Casimir bounds for Cu₁₀Fe₂ as a pentagonal trapezohedron

Sites 1…10 are Cu²⁺ (s = 1/2); sites 11, 12 are Fe³⁺ (s = 5/2). H = Σ J Sᵢ·Sⱼ over 20 bonds (model values, cm⁻¹):
J = 20 on 1–11, 2–12, 3–11, 4–12, 5–11, 6–12, 7–11, 8–12, 9–11, 10–12
J = −10 on 1–2, 1–10, 2–3, 3–4, 4–5, 5–6, 6–7, 7–8, 8–9, 9–10
Bound E₀, the lowest of its 36,864 energies, by splitting H into solvable pieces.

Bounds are rounded outwards (lower ones down, upper ones up). Gaps, the slack and its shares come from the printed numbers.

If H is a sum of pieces, E₀ is at least the sum of their lowest eigenvalues. S(A) sums the spins on the sites A, so S(A)² = Σ s(s+1) + 2Σ Sᵢ·Sⱼ. Two such spins of sizes a and b, coupled to c (written a ⊗ b → c), have S(A)·S(B) = [c(c+1) − a(a+1) − b(b+1)]/2. Images are under the 20 symmetries generated by (2 10)(3 9)(4 8)(5 7) and (1 2 3 4 5 6 7 8 9 10)(11 12).

Minimizing each bond, E₀ ≥ −10×10×(1/2)×(1/2) − 10×20×(1/2)×(5/2 + 1) = −375. Stars such as S₁₁·S(1,3,5,7,9) gain nothing. Bicliques such as S(1,3)·S(2,11) gain nothing.

Any state's mean energy bounds E₀ from above. A collinear state with 11, 12 down satisfies every bond and gives −10×25 − 10×2.5 = −275. In a coupled state Sᵢ acts as gᵢS(A) (projection theorem), with g = 1 at first. Joining A to B adds the energy K times the product S(A)·S(B), where K = Σ J gᵢgⱼ over the bonds between them:
  Align S(1,3,5,7,9) to 5/2: g = 1/5.
  Align S(2,4,6,8,10) to 5/2: g = 1/5.
  S(2,4,6,8,10) with S₁₂, 5/2 ⊗ 5/2 → 0: product (0 − 8.75 − 8.75)/2 = −8.75, K = 5×20×(1/5) = 20, energy −175.
  S(1,3,5,7,9) with S₁₁, 5/2 ⊗ 5/2 → 0: product (0 − 8.75 − 8.75)/2 = −8.75, K = 5×20×(1/5) = 20, energy −175.
So E₀ ≤ −2×175 = −350, with S = 0.

method | certified E₀ | relative gap to −358.51
20 bonds | ≥ −375.00 | 4.6%
+ 92 stars | ≥ −375.00 | 4.6%
+ 10 bicliques | ≥ −375.00 | 4.6%
+ mixtures of S(A)², S(B)², S(A)·S(B) on pairs, ≤ 6 connected sites, stars or bicliques (<0.1 s) | ≥ −375.00 | 4.6%
SDP, ⟨O†O⟩ ≥ 0 for O linear in the spins (8 moments, <0.1 s) | ≥ −587.35 | 64%
SDP, O quadratic (117 moments, 0.1 s) | ≥ −359.50 | 0.28%
collinear | ≤ −275.00 | 23%
coupled | ≤ −350.00 | 2.4%
diagonalization (blocks ≤ 946, 1 s) | −358.52 to −358.51 | 0

Uncertified ⟨Sᵢ·Sⱼ⟩, averaged over images, in the ground state (coupled state in brackets): 0.15 (0.00) on 1–2, −1.72 (−1.75) on 1–11. The last split's slack, −358.51 + 375 = 16.49, divides among its pieces by how far their means in that state (from unrounded correlations) exceed their minima:
piece | mean | minimum | share with images
−10 S₁·S₂ | −1.47 | −2.5 | 62%
20 S₁·S₁₁ | −34.384 | −35 | 37%
Rounding makes the shares total 99%.

Diagonalization finds S = 0 for the ground state. It puts other total spins, led by 1, above −345.04, so at least 13.47 cm⁻¹ higher.